Diffusion coefficient of Metropolis Kawasaki dynamics of a lattice gas with nearest-neighbour attraction

Each site of an infinite chain is empty (0) or holds a particle (1). Strings of adjacent sites change at these rates:
0100 ⇌ 0010: 1 both ways
0101 ⇌ 0011: 1 forward, 1/6 back
1100 ⇌ 1010: 1/6 forward, 1 back
1101 ⇌ 1011: 1 both ways
The equilibrium is a Markov chain along the line, in which 1 follows 0 with probability 1/4 and 0 follows 1 with probability 1/3. Particles are conserved, so there is no gap: if nothing else is conserved, hydrodynamics predicts that a wave of small wave number k relaxes at the rate Dk². Bound the Green–Kubo coefficient D.

Bounds are rounded outwards (lower ones down, upper ones up). Percentages come from the printed bounds, and the one after “at least” is rounded down.

The density is 3/7, and the particle number's variance per site is χ = (12/49)(17/12)/(7/12) = 204/343. By the Varadhan–Spohn formula, Dχ is the infimum of ΣPc(d + δG)². The sum is over the forward moves, of probability P, rate c and particle displacement d, and δG is the change in any weighted count G of local patterns. G = 0 gives Dχ ≤ (1/28) + (1/84) + (1/14)(1/6) + (1/42) = 1/12, so D ≤ 343/2448.

Upper bounds. Let N count a pattern, with * for any site. Scaling one count optimally removes b²/A, where b = ΣPc·d·δG and A = ΣPc·δG². For G = N(1*11) − N(11*1), the flux Pc splits by (d, δG) as (1, −1): 5/336, (1, 0): 31/672, (1, 1): 5/252, (1, 2): 5/2016. The distinct gains from a pattern of up to 4 sites that contains no 0, alone or less its mirror image:
G | b | A | D ≤
N(1*11) | 5/1008 | 179/6804 | 0.1386
N(1*11) − N(11*1) | 5/504 | 5/112 | 0.1365

Lower bounds. Take other reversible rates a, of either sign, on the same moves, such that forward minus backward rates in a window equal h(window less its last site) − h(window less its first). Then ΣPa·δG = 0 for every G, and Cauchy–Schwarz gives Dχ ≥ (ΣPad)²/Σ(Pa²/c).
With each rule padded to 4 sites, take a = 11 for 0100→0010, 18 for 0101→0011, 3 for 1100→1010, 10 for 1101→1011. Then h = 11[*1*] − 8[*11] − 7[1*1] − 8[11*] + 15[111], where brackets test a pattern. So Dχ ≥ (89/84)²/(173/12), and D ≥ 0.1309.
With each rule padded to 6 sites, take a = 15 for 001000→000100, 14 for 001001→000101, 14 for 101000→100100, 13 for 101001→100101, 18 for 001010→000110, 24 for 001011→000111, 12 for 101010→100110, 18 for 101011→100111, 3 for 011000→010100, 2 for 011001→010101, 4 for 111000→110100, 3 for 111001→110101, 13 for 011010→010110, 14 for 011011→010111, 14 for 111010→110110, 15 for 111011→110111. Then h = 15[**1**] − [**1*1] − 12[**11*] + 2[**111] + [*1**1] − 4[*1*1*] − 7[*1*11] − 12[*11**] + 17[*111*] + 5[*1111] + [1**1*] − [1*1**] − 5[1*1*1] + 5[1*111] − 7[11*1*] + 5[11*11] + 2[111**] + 5[111*1] + 5[1111*] − 10[11111]. So Dχ ≥ (97/72)²/(137783/6048), and D ≥ 0.1339.

Optimizing over all patterns, or all such rates, within a window:
sites | independent choices of a | D ≥ | D ≤ | seconds
2 | – | – | 0.1402 | <0.01
3 | – | – | 0.1402 | <0.01
4 | 2 | 0.1309 | 0.1365 | <0.01
5 | – | – | 0.13578 | 0.1
6 | 4 | 0.1340 | 0.13559 | 0.04
7 | – | – | 0.13552 | 0.1
8 | 10 | 0.13498 | 0.13550 | 0.7
10 | 32 | 0.13525 | – | 1

So 0.13525 ≤ D ≤ 0.13550, a width of 0.18% of the upper bound. The uncorrelated estimate G = 0 is too high by at least 3.4%.